Order of two Bloch levels at Γ in a body-centred cubic lattice with space group I4̄3m

A particle in the infinite continuum has H = −∇² + V, with

V = −1.5 C₁ − 2.5 C₂ − 1.5 C₃
C₁ = cos 2x + cos 2y + cos 2z
C₂ = sin 2x sin y sin z + cyclic
C₃ = cos(2x + 2y) + cos(2x − 2y) + cyclic

Lengths are in units of a/2π and energies of (2πħ/a)²/2m, for a cube of side a. Reciprocal vectors G = (h, j, l) have integer entries with h + j + l even, and |G|² = h² + j² + l².

At Bloch vector k = (0, 0, 0), sector A is odd under (x, y, z) → (−z, y, −x) and (x, −y, −z). Sector B is even under (x, −y, −z), and odd under (−z, y, −x). Bound their lowest levels, E_A and E_B, and Δ = E_B − E_A. “+ cyclic” adds the two images, under x → y → z → x, of all the terms before it in its sum.

Bounds are rounded outwards (lower ones down, upper ones up), and each term in a sum's upper bound is rounded up. Percentages and bounds on Δ come from the printed numbers.

Term by term V ≥ −(1.5×3 + 2.5×3 + 1.5×6) = −21, and subdividing the cell proves V ≥ v = −13.6.

Sector A has symmetrized waves of kinetic energy 2, 6, 6, …, of which eleven are needed.

function | kinetic energy t | mean square
f₁ = cos x sin y − sin y cos z | 2 | 1/2
f₂ = sin 2x cos y sin z − sin x cos y sin 2z | 6 | 1/4
f₃ = cos 2x sin y cos z − cos x sin y cos 2z | 6 | 1/4
f₄ = cos 3x sin y − sin y cos 3z | 10 | 1/2
f₅ = sin 3x sin z − sin x sin 3z | 10 | 1/2
f₆ = cos x sin 3y − sin 3y cos z | 10 | 1/2
f₇ = sin 3x cos 2y sin z − sin x cos 2y sin 3z | 14 | 1/4
f₈ = cos 3x sin y cos 2z − cos 2x sin y cos 3z | 14 | 1/4
f₉ = sin 2x cos 3y sin z − sin x cos 3y sin 2z | 14 | 1/4
f₁₀ = cos 2x sin 3y cos z − cos x sin 3y cos 2z | 14 | 1/4
f₁₁ = cos 3x sin 3y − sin 3y cos 3z | 18 | 1/2

C₁f₁ = −f₃ + (1/2) f₄ + (1/2) f₆
C₂f₁ = (1/4) f₂ + (1/4) f₅ − (1/4) f₇ − (1/4) f₉
C₃f₁ = −(1/2) f₁ − (1/2) f₄ + (1/2) f₆ + f₈ − f₁₀ + (1/2) f₁₁
Vf₁ = 0.75 f₁ − 0.625 f₂ + 1.5 f₃ − 0.625 f₅ − 1.5 f₆ + 0.625 f₇ − 1.5 f₈ + 0.625 f₉ + 1.5 f₁₀ − 0.75 f₁₁

So f₁ has energy θ = 2 + 0.75 = 2.75, and squared couplings (after normalization) w₂ = 0.625²/2 = 0.1953125, w₃ = 1.5²/2 = 1.125, w₅ = 0.625² = 0.390625, w₆ = 1.5² = 2.25, w₇ = 0.625²/2 = 0.1953125, w₈ = 1.5²/2 = 1.125, w₉ = 0.625²/2 = 0.1953125, w₁₀ = 1.5²/2 = 1.125 and w₁₁ = 0.75² = 0.5625. Orthogonal to f₁, H ≥ t + v ≥ 6 − 13.6 = −7.6. By the Schur complement, any E below −7.6 with Σ w/(t + v − E) ≤ θ − E is a lower bound. At E = −7.74 the sum is 1.3203125/0.14 + 2.640625/4.14 + 2.640625/8.14 + 0.5625/12.14 ≤ 9.431 + 0.638 + 0.325 + 0.047 = 10.441, and θ − E = 10.49, so E_A ≥ −7.74. Temple's inequality gives nothing from f₁, since −7.6, the bound on the sector's second level, doesn't exceed θ. V averages 0.75 in f₃, so f₁ + u f₃ has energy (2.75 + 1.5 u + 3.375 u²)/(1 + 0.5 u²), and u = −0.35 gives E_A ≤ 2.49.

Sector B starts at t = 2, 4, 6, …, of which ten are needed.

function | t | mean square
g₁ = cos x cos y − cos y cos z | 2 | 1/2
g₂ = cos 2x cos y cos z − cos x cos y cos 2z | 6 | 1/4
g₃ = sin 2x sin y sin z − sin x sin y sin 2z | 6 | 1/4
g₄ = cos 3x cos y − cos y cos 3z | 10 | 1/2
g₅ = cos x cos 3y − cos 3y cos z | 10 | 1/2
g₆ = sin 3x sin 2y sin z − sin x sin 2y sin 3z | 14 | 1/4
g₇ = cos 3x cos y cos 2z − cos 2x cos y cos 3z | 14 | 1/4
g₈ = cos 2x cos 3y cos z − cos x cos 3y cos 2z | 14 | 1/4
g₉ = sin 2x sin 3y sin z − sin x sin 3y sin 2z | 14 | 1/4
g₁₀ = cos 3x cos 3y − cos 3y cos 3z | 18 | 1/2

C₁g₁ = g₁ − g₂ + (1/2) g₄ + (1/2) g₅
C₂g₁ = (1/4) g₃ + (1/4) g₆ + (1/4) g₉
C₃g₁ = (1/2) g₁ − 2 g₂ + (1/2) g₄ + (1/2) g₅ + g₇ − g₈ + (1/2) g₁₀
Vg₁ = −2.25 g₁ + 4.5 g₂ − 0.625 g₃ − 1.5 g₄ − 1.5 g₅ − 0.625 g₆ − 1.5 g₇ + 1.5 g₈ − 0.625 g₉ − 0.75 g₁₀

Here θ = 2 − 2.25 = −0.25, and w₂ = 4.5²/2 = 10.125, w₃ = 0.625²/2 = 0.1953125, w₄ = 1.5² = 2.25, w₅ = 1.5² = 2.25, w₆ = 0.625²/2 = 0.1953125, w₇ = 1.5²/2 = 1.125, w₈ = 1.5²/2 = 1.125, w₉ = 0.625²/2 = 0.1953125 and w₁₀ = 0.75² = 0.5625. E must stay below 4 − 13.6 = −9.6. At E = −9.61 the sum is 10.3203125/2.01 + 4.5/6.01 + 2.640625/10.01 + 0.5625/14.01 ≤ 5.135 + 0.749 + 0.264 + 0.041 = 6.189, and θ − E = 9.36, so E_B ≥ −9.61. Temple fails, as −9.6 ≤ θ. V averages −2.25 in g₂, so g₁ + u g₂ has energy (−0.25 + 4.5 u + 1.875 u²)/(1 + 0.5 u²), and u = −0.78 gives E_B ≤ −2.00.

So far −12.1 ≤ Δ ≤ 5.74, which leaves the order open. Now let P project on a sector's n functions of least kinetic energy, listed above or not. Ritz's upper bound ignores the rest. Schur's lower bound keeps the couplings to them, but lowers V to −13.6 among them. Aronszajn's lowers W = V + 13.6 ≥ 0 to WP(PWP)⁻¹PW, and also bounds the second level, which Temple's inequality needs.

sector | n | Ritz (upper) | Schur | Aronszajn | Temple | (upper − best lower)/splitting | time
A | 1 | 2.75 | −7.74 | −7.64 | no bound | 218% | 4 ms
A | 3 | 2.46 | −5.62 | −5.61 | no bound | 170% | 4 ms
A | 7 | 2.00 | −1.43 | −0.92 | no bound | 61% | 4 ms
A | 16 | 1.48 | 1.23 | 1.27 | 0.88 | 4.4% | 5 ms
A | 38 | 1.386 | 1.361 | 1.363 | 1.261 | 0.48% | 8 ms
A | 84 | 1.37013 | 1.36953 | 1.36956 | 1.36408 | 0.012% | 19 ms
A | 190 | 1.3696603 | 1.3696591 | 1.3696591 | 1.3696378 | 2.5×10⁻⁵% | 70 ms
B | 1 | −0.25 | −9.61 | −9.61 | no bound | 197% | 4 ms
B | 4 | −2.01 | −5.97 | −5.63 | no bound | 76% | 4 ms
B | 14 | −3.11 | −3.68 | −3.57 | −4.12 | 9.7% | 5 ms
B | 34 | −3.358 | −3.400 | −3.395 | −3.474 | 0.78% | 8 ms
B | 84 | −3.38595 | −3.38639 | −3.38636 | −3.38853 | 0.0086% | 18 ms
B | 194 | −3.38630398 | −3.38630490 | −3.38630487 | −3.38631359 | 1.9×10⁻⁵% | 64 ms

Hence −4.75596517 ≤ Δ ≤ −4.75596308, and B is lower. Among all the levels at this k (uncertified), E_A is shared by bands 9 to 11.

First-order perturbation theory gives Δ = −3. Second order gives 2.75 − 1.3203125/4 − 2.640625/8 − 2.640625/12 − 0.5625/16 ≈ 1.835 for A, which is provably too high, by about 9.8% of |Δ|. For B it gives −0.25 − 10.3203125/4 − 4.5/8 − 2.640625/12 − 0.5625/16 ≈ −3.648, which is provably too low, by about 5.5% of |Δ|.

Against E_B ≈ −3.386, at n = 14 the Ritz value, −3.115, is 0.271 too high and the Schur bound, −3.677, is 0.291 too low. The omitted part of the state has mean kinetic energy 21 and mean potential −4 (uncertified), where the bound assumes −13.6. Giving every omitted function the least of their kinetic energies, 16, makes the Schur bound −4.057, which multiplies its error by 2.3. Using the floor −21 instead makes the Schur bound −5.222, which multiplies its error by 6.3.